Testing nine moments of four fermion modes

The c are fermion operators, and n = c†c. Does any state have these means?
  (a) ⟨n₁⟩ = 0.4, ⟨n₂⟩ = 0.9, ⟨n₃⟩ = 0.3, ⟨n₁n₂⟩ = 0.3, ⟨n₁n₄⟩ = 0, ⟨n₃n₄⟩ = 0.2, ⟨c†₁c₃⟩ = 0, ⟨n₄c†₁c₃⟩ = 0.2, ⟨c†₁c†₃c₄c₂⟩ = 0.2
  (b) ⟨n₁⟩ = 0.55, ⟨n₂⟩ = 0.3, ⟨n₃⟩ = 0.3, ⟨n₁n₂⟩ = 0.05, ⟨n₁n₄⟩ = 0.45, ⟨n₃n₄⟩ = 0.2, ⟨c†₁c₃⟩ = 0.35, ⟨n₄c†₁c₃⟩ = 0.3, ⟨c†₁c†₃c₄c₂⟩ = −0.1
  (c) ⟨n₁⟩ = 0.6, ⟨n₂⟩ = 0.4, ⟨n₃⟩ = 0.7, ⟨n₁n₂⟩ = 0, ⟨n₁n₄⟩ = 0.2, ⟨n₃n₄⟩ = 0.3, ⟨c†₁c₃⟩ = −0.2, ⟨n₄c†₁c₃⟩ = 0, ⟨c†₁c†₃c₄c₂⟩ = −0.4
  (d) ⟨n₁⟩ = 0.66, ⟨n₂⟩ = 0.48, ⟨n₃⟩ = 1, ⟨n₁n₂⟩ = 0.14, ⟨n₁n₄⟩ = 0.16, ⟨n₃n₄⟩ = 0.5, ⟨c†₁c₃⟩ = −0.06, ⟨n₄c†₁c₃⟩ = 0.4, ⟨c†₁c†₃c₄c₂⟩ = 0.3

(a) For A = x₁·c†₁c₂ + x₂·c†₄c₁ + x₃·c†₄c₃ with real x, every state has ⟨A†A⟩ = xᵀMx ≥ 0 (the G condition). Here Mᵢⱼ is the real part of ⟨Oᵢ†Oⱼ⟩, for the operators O in A. The given means are real, so the adjoint of each operator has the same mean:
  M₁₁ = ⟨n₂⟩ − ⟨n₁n₂⟩; M₁₂ = 0; M₁₃ = ⟨c†₁c†₃c₄c₂⟩
  M₂₂ = ⟨n₁⟩ − ⟨n₁n₄⟩; M₂₃ = ⟨c†₁c₃⟩ − ⟨n₄c†₁c₃⟩
  M₃₃ = ⟨n₃⟩ − ⟨n₃n₄⟩
With the given numbers, M = [[0.6, 0, 0.2], [0, 0.4, −0.2], [0.2, −0.2, 0.1]]. No principal 2 × 2 minor is negative. Completing squares,
  10xᵀMx = (2x₂ − x₃)² + (2/3)(3x₁ + x₃)² − (2/3)x₃².

The squared forms are independent, so a negative coefficient makes xᵀMx negative for some x, and no state has these means. For example, A = c†₁c₂ − c†₄c₁ − 2c†₄c₃ demands ⟨n₁⟩ + ⟨n₂⟩ + 4⟨n₃⟩ + 4⟨c†₁c₃⟩ − ⟨n₁n₂⟩ − ⟨n₁n₄⟩ − 4⟨n₃n₄⟩ − 4⟨n₄c†₁c₃⟩ − 4⟨c†₁c†₃c₄c₂⟩ ≥ 0, but 0.4 + 0.9 + 4·0.3 − 0.3 − 4·0.2 − 4·0.2 − 4·0.2 = −0.2.

(b) With the given numbers, M = [[0.25, 0, −0.1], [0, 0.1, 0.05], [−0.1, 0.05, 0.1]]. Completing squares,
  20xᵀMx = (1/2)(2x₂ + x₃)² + (1/6)(−4x₁ + 3x₃)² + (7/3)x₁².

No square has a negative coefficient, which proves nothing by itself. But the means are those of −|1100⟩ + |1010⟩ + 3|1001⟩ + |0110⟩ − 2|0101⟩ + 2|0011⟩ (created in the order of the modes), of squared norm 20.

(c) With the given numbers, M = [[0.4, 0, −0.4], [0, 0.4, −0.2], [−0.4, −0.2, 0.4]]. Completing squares,
  5xᵀMx = 2(x₁ − x₃)² + (1/2)(2x₂ − x₃)² − (1/2)x₃².

No state has these means: A = 2c†₁c₂ + c†₄c₁ + 2c†₄c₃ demands ⟨n₁⟩ + 4⟨n₂⟩ + 4⟨n₃⟩ + 4⟨c†₁c₃⟩ − 4⟨n₁n₂⟩ − ⟨n₁n₄⟩ − 4⟨n₃n₄⟩ − 4⟨n₄c†₁c₃⟩ + 8⟨c†₁c†₃c₄c₂⟩ ≥ 0, but 0.6 + 4·0.4 + 4·0.7 + 4·(−0.2) − 0.2 − 4·0.3 + 8·(−0.4) = −0.4.

(d) With the given numbers, M = [[0.34, 0, 0.3], [0, 0.5, −0.46], [0.3, −0.46, 0.5]]. Completing squares,
  50xᵀMx = (1/17)(17x₁ + 15x₃)² + (1/25)(25x₂ − 23x₃)² − (3993/425)x₃².

No state has these means: A = c†₁c₂ − c†₄c₁ − c†₄c₃ demands ⟨n₁⟩ + ⟨n₂⟩ + ⟨n₃⟩ + 2⟨c†₁c₃⟩ − ⟨n₁n₂⟩ − ⟨n₁n₄⟩ − ⟨n₃n₄⟩ − 2⟨n₄c†₁c₃⟩ − 2⟨c†₁c†₃c₄c₂⟩ ≥ 0, but 0.66 + 0.48 + 1 + 2·(−0.06) − 0.14 − 0.16 − 0.5 − 2·0.4 − 2·0.3 = −0.18.